Is there a gap in a qutrit chain with the moves 01 ↔ 10 and 11 ↔ 20?

Each site of an infinite chain has the states |0⟩, |1⟩, |2⟩, and H = Σhᵢ, where hᵢ acts on 2 consecutive sites as 3P₁ + 2P₂ + P₃, with orthogonal projectors on
P₁: |01⟩ − 2|10⟩
P₂: 2|11⟩ − |20⟩
P₃: the span of |02⟩, |22⟩
Bound Δ, the infimum of the positive spectrum over all finite defects and domain walls between zero-energy states.

All bounds are rounded outwards (lower ones down, upper ones up). The percentage width comes from the printed bounds, as does the percentage after “at least”, which is rounded down.

The moves conserve the count N(1) + 2N(2). Up to period 3, the repeating patterns on which no term acts are 0 and 12.

Upper bounds. H maps a finite defect in such patterns only to other shapes and positions of it, and any positive level among these is at least Δ (z is the Bloch phase per step, tried at ±1). A search of hundreds of defects for low levels gave these examples:
- …000 21 1212… and …000 220 2121… form a closed class, which stays in place. On it 5H = [[13,−4], [−4,17]]. Here the lowest level is (15 − 2√5)/5 ≤ 2.106.
- …000 1 000… only hops, in steps of 1. On it 5H = 15 − 6z − 6z⁻¹. At z = 1 this is 3/5.
- …1212 0 1212… belongs to a closed class of 9 shapes, which stays in place. Here the lowest level is at most 0.3617.
- …000 1212… reaches more than 1000 shapes. Keeping 3, 10, 40, 200, 1000 of them, always adding the narrowest neighbour (widths up to 3, 10, 40, 200, 1000), and minimizing ⟨H²⟩/⟨H⟩, which ignores zero modes, gives Δ ≤ 0.257, 0.17648, 0.17648, 0.17648, 0.17648.

On 3 sites, h₁+h₂ splits the strings on which it acts into connected classes:
001 010 100: [[3,−6,0], [−6,15,−6], [0,−6,12]]/5, eigenvalues 0, 9/5, 21/5
002 (and 3 more with this spectrum): 1
011 020 101 110 200: [[11,−4,−6,0,0], [−4,7,0,0,0], [−6,0,15,−6,0], [0,0,−6,20,−4], [0,0,0,−4,2]]/5, characteristic polynomial 625x⁵ − 6875x⁴ + 25225x³ − 36125x² + 18174x − 2304, eigenvalues 0.189, 0.655, 1.78, 3.30, …
012 102: [[3,−6], [−6,17]]/5, characteristic polynomial 5x² − 20x + 3, eigenvalues (10 − √85)/5, (10 + √85)/5
022 (and 1 more with this spectrum): 2
111 120 201 210: [[16,−4,−4,0], [−4,2,0,0], [−4,0,5,−6], [0,0,−6,12]]/5, characteristic polynomial x(25x³ − 175x² + 330x − 96), eigenvalues 0, 0.354, 2.88, 3.76
112 202 (and 1 more with this spectrum): [[8,−4], [−4,7]]/5, characteristic polynomial 5x² − 15x + 8, eigenvalues (15 − √65)/10, (15 + √65)/10

Lower bounds. Let εₘ be the least nonzero level of m consecutive terms with open ends. Terms more than 1 apart commute, so their products are ≥ 0, and ‖h‖ ≤ 3. Squaring the block and adding its translates, as Knabe did, then gives Δ ≥ (mεₘ − 3)/(m − 1), which no length below makes positive. More flexibly, a semidefinite program makes Σᵢⱼhᵢhⱼ/(m − |i − j|) − γΣhᵢ/m + Y⊗1 − 1⊗Y ≥ 0 on the block, where Y acts on the excited states of m − 1 terms, within each class of strings that they connect. Over all translates Y cancels and only distant products are missing, so H² ≥ γH and Δ ≥ γ.
m | largest matrix | εₘ ≥ | in the class of | unknowns in Y | γ | seconds
2 | 5 | 0.1560 | 012 | 4 | fails (≈ −1.8) | 0.03
3 | 12 | 0.1360 | 0111 | 39 | 0.0215 | 0.1
4 | 30 | 0.1529 | 12111 | 251 | 0.1718 | 0.4
5 | 76 | 0.1529 | 212111 | 1551 | 0.17601 | 3
6 | 196 | 0.1529 | 1212111 | – | not run | 0.4

What mattered at m = 5. Each version of that inequality is limited by a worst block state (uncertified), whose products at distance 0, 1, … add up to about the best γ, in units of its energy. With Y = 0 it has 51, 45, 4, <1, ≈0% of its energy on successive terms, whereas Y forces equal shares.
version | % of its energy in the leading parts of h | products by distance | γ
Y = 0 | P₁: 51, P₂: 49, the rest: <1 | 2.505, −2.985, 0.159, 0.010, 0.001 | none
no products beyond distance 1 | P₂: 68, P₁: 31, P₃: 1 | 2.291, −2.739 | none
full | P₃: 71, P₁: 29, the rest: <1 | 1.590, −1.488, 0.065, 0.008, 0.001 | 0.17601

So 0.17601 ≤ Δ ≤ 0.17648, a width of 0.27% of the upper bound. The level ε₆ ≤ 0.1530, with ≈0, ≈0, ≈0, 20, 45, 35% of its energy on successive terms, lies at least 13% below Δ: the ends put it inside the bulk gap.